Josephson-coupled rotors on a graph of seven sites and seven bonds

Each site has an angle θᵢ of period 2π, with Lᵢ = −i∂/∂θᵢ and θᵢⱼ = θᵢ − θⱼ. Enclose the lowest eigenvalue E₀ of
  (a) H = 3L₁² + L₂² + 3L₃² + L₄² + L₅² + L₆² + L₇² − 8 cos θ₁₂ − 8 cos θ₂₃ − 16 cos θ₂₄ − 40 cos θ₂₅ − 40 cos θ₃₄ − 8 cos θ₅₆ − 8 cos θ₅₇
  (b) H = 3L₁² + L₂² + 3L₃² + L₄² + L₅² + 3L₆² + 3L₇² − 20 cos θ₁₂ − 20 cos θ₂₃ − 20 cos θ₂₄ − 12 cos θ₂₅ − 12 cos θ₃₄ − 16 cos θ₅₆ − 12 cos θ₅₇
  (c) H = L₁² + L₂² + 2L₃² + 2L₄² + 3L₅² + 3L₆² + 3L₇² − 12 cos θ₁₂ − 60 cos θ₂₃ − 60 cos θ₂₄ − 20 cos θ₂₅ − 60 cos θ₃₄ − 60 cos θ₅₆ − 60 cos θ₅₇
  (d) H = L₁² + L₂² + L₃² + L₄² + L₅² + 2L₆² + 2L₇² − 30 cos θ₁₂ − 12 cos θ₂₃ − 12 cos θ₂₄ − 20 cos θ₂₅ − 30 cos θ₃₄ − 20 cos θ₅₆ − 20 cos θ₅₇

Bounds are rounded outwards (lower ones down, upper ones up). Percentages come from the rounded numbers as printed.

(a) For positive ψ, the least value of Hψ/ψ is a lower bound (Barta). Take ln ψ = (1/2) cos θ₁₂ + (1/2) cos θ₂₃ + cos θ₂₄ + 2 cos θ₂₅ + 2 cos θ₃₄ + (1/2) cos θ₅₆ + cos θ₅₇. With aᵢⱼ for its coefficients and sᵢ = Σⱼ aᵢⱼ, Lᵢ²ψ/ψ = Σⱼ aᵢⱼ cos θᵢⱼ − (Σⱼ aᵢⱼ sin θᵢⱼ)², and by Cauchy–Schwarz the square is at most sᵢΣⱼ aᵢⱼ sin²θᵢⱼ. The sites have s = 1/2, 4, 5/2, 3, 7/2, 1/2, 1. For H = Σ CᵢLᵢ² − Σ Jᵢⱼ cos θᵢⱼ, a bond with cosine c then contributes at least −aᵢⱼ(Cᵢsᵢ + Cⱼsⱼ)(1 − c²) − [Jᵢⱼ − aᵢⱼ(Cᵢ + Cⱼ)]c:
  1–2: −(11/4)(1 − c²) − 6c ≥ −6, at c = 1
  2–3: −(23/4)(1 − c²) − 6c ≥ −673/92, at c = 12/23
  2–4: −7(1 − c²) − 14c ≥ −14, at c = 1
  2–5: −15(1 − c²) − 36c ≥ −36, at c = 1
  3–4: −21(1 − c²) − 32c ≥ −697/21, at c = 16/21
  5–6: −2(1 − c²) − 7c ≥ −7, at c = 1
  5–7: −(9/2)(1 − c²) − 6c ≥ −13/2, at c = 2/3
Adding the minima, E₀ ≥ −110.0057.

For an upper bound, take cos⁴(θ₁₂/2) cos⁸(θ₂₄/2) cos¹²(θ₂₅/2) cos⁸(θ₃₄/2) cos⁴(θ₅₆/2) cos⁴(θ₅₇/2). These bonds form a tree, so their angles are independent. A power n has ⟨cos θ⟩ = n/(n + 1), and adds n²/(8n − 4) to ⟨L²⟩ at each end. A bond outside the tree has the product of these means along its path, as the sines average to 0. So ⟨H⟩ = 4·(4/7) + 2·(16/15) + 2·(36/23) + 4·(16/15) + 2·(4/7) + 2·(4/7) − 8·(4/5) − 8·(8/9)·(8/9) − 16·(8/9) − 40·(12/13) − 40·(8/9) − 8·(4/5) − 8·(4/5) ≤ −98.1199.

Hence −110.0057 ≤ E₀ ≤ −98.1199, a gap of 40% of the trial energy's height above the classical minimum (128 − 98.1199 = 29.8801).

(b) Take ln ψ = cos θ₁₂ + cos θ₂₃ + (3/2) cos θ₂₄ + (1/2) cos θ₂₅ + (1/2) cos θ₃₄ + cos θ₅₆ + cos θ₅₇. The sites have s = 1, 4, 3/2, 2, 5/2, 1, 1. The bonds give
  1–2: −7(1 − c²) − 16c ≥ −16, at c = 1
  2–3: −(17/2)(1 − c²) − 16c ≥ −545/34, at c = 16/17
  2–4: −9(1 − c²) − 17c ≥ −613/36, at c = 17/18
  2–5: −(13/4)(1 − c²) − 11c ≥ −11, at c = 1
  3–4: −(13/4)(1 − c²) − 10c ≥ −10, at c = 1
  5–6: −(11/2)(1 − c²) − 12c ≥ −12, at c = 1
  5–7: −(11/2)(1 − c²) − 8c ≥ −185/22, at c = 8/11
Adding the minima, E₀ ≥ −90.4663.

For an upper bound, take cos⁶(θ₁₂/2) cos⁶(θ₂₃/2) cos¹⁰(θ₂₄/2) cos⁶(θ₂₅/2) cos⁴(θ₅₆/2) cos⁴(θ₅₇/2). So ⟨H⟩ = 4·(9/11) + 4·(9/11) + 2·(25/19) + 2·(9/11) + 4·(4/7) + 4·(4/7) − 20·(6/7) − 20·(6/7) − 20·(10/11) − 12·(6/7) − 12·(6/7)·(10/11) − 16·(4/5) − 12·(4/5) ≤ −79.1190.

Hence −90.4663 ≤ E₀ ≤ −79.1190, a gap of 35% of the trial energy's height above the classical minimum (112 − 79.119 = 32.881).

(c) Take ln ψ = cos θ₁₂ + 2 cos θ₂₃ + 2 cos θ₂₄ + (1/2) cos θ₂₅ + 2 cos θ₃₄ + (3/2) cos θ₅₆ + (3/2) cos θ₅₇. The sites have s = 1, 11/2, 4, 4, 7/2, 3/2, 3/2. The bonds give
  1–2: −(13/2)(1 − c²) − 10c ≥ −269/26, at c = 10/13
  2–3, 2–4: −27(1 − c²) − 54c ≥ −54, at c = 1
  2–5: −8(1 − c²) − 18c ≥ −18, at c = 1
  3–4: −32(1 − c²) − 52c ≥ −425/8, at c = 13/16
  5–6, 5–7: −(45/2)(1 − c²) − 51c ≥ −51, at c = 1
Adding the minima, E₀ ≥ −291.4712.

For an upper bound, take cos⁶(θ₁₂/2) cos¹⁶(θ₂₃/2) cos¹⁶(θ₂₄/2) cos⁶(θ₂₅/2) cos⁸(θ₅₆/2) cos⁸(θ₅₇/2). So ⟨H⟩ = 2·(9/11) + 3·(64/31) + 3·(64/31) + 4·(9/11) + 6·(16/15) + 6·(16/15) − 12·(6/7) − 60·(16/17) − 60·(16/17) − 20·(6/7) − 60·(16/17)·(16/17) − 60·(8/9) − 60·(8/9) ≤ −270.0890.

Hence −291.4712 ≤ E₀ ≤ −270.0890, a gap of 35% of the trial energy's height above the classical minimum (332 − 270.089 = 61.911).

(d) Take ln ψ = 2 cos θ₁₂ + (1/2) cos θ₂₃ + (1/2) cos θ₂₄ + cos θ₂₅ + (5/2) cos θ₃₄ + (3/2) cos θ₅₆ + (3/2) cos θ₅₇. The sites have s = 2, 4, 3, 3, 4, 3/2, 3/2. The bonds give
  1–2: −12(1 − c²) − 26c ≥ −26, at c = 1
  2–3, 2–4: −(7/2)(1 − c²) − 11c ≥ −11, at c = 1
  2–5: −8(1 − c²) − 18c ≥ −18, at c = 1
  3–4: −15(1 − c²) − 25c ≥ −305/12, at c = 5/6
  5–6, 5–7: −(21/2)(1 − c²) − (31/2)c ≥ −2725/168, at c = 31/42
Adding the minima, E₀ ≥ −867/7 ≥ −123.8572.

For an upper bound, take cos¹⁰(θ₁₂/2) cos⁸(θ₂₃/2) cos⁸(θ₂₅/2) cos¹²(θ₃₄/2) cos⁶(θ₅₆/2) cos⁶(θ₅₇/2). So ⟨H⟩ = 2·(25/19) + 2·(16/15) + 2·(16/15) + 2·(36/23) + 3·(9/11) + 3·(9/11) − 30·(10/11) − 12·(8/9) − 12·(8/9)·(12/13) − 20·(8/9) − 30·(12/13) − 20·(6/7) − 20·(6/7) ≤ −112.6035.

Hence −123.8572 ≤ E₀ ≤ −112.6035, a gap of 36% of the trial energy's height above the classical minimum (144 − 112.6035 = 31.3965).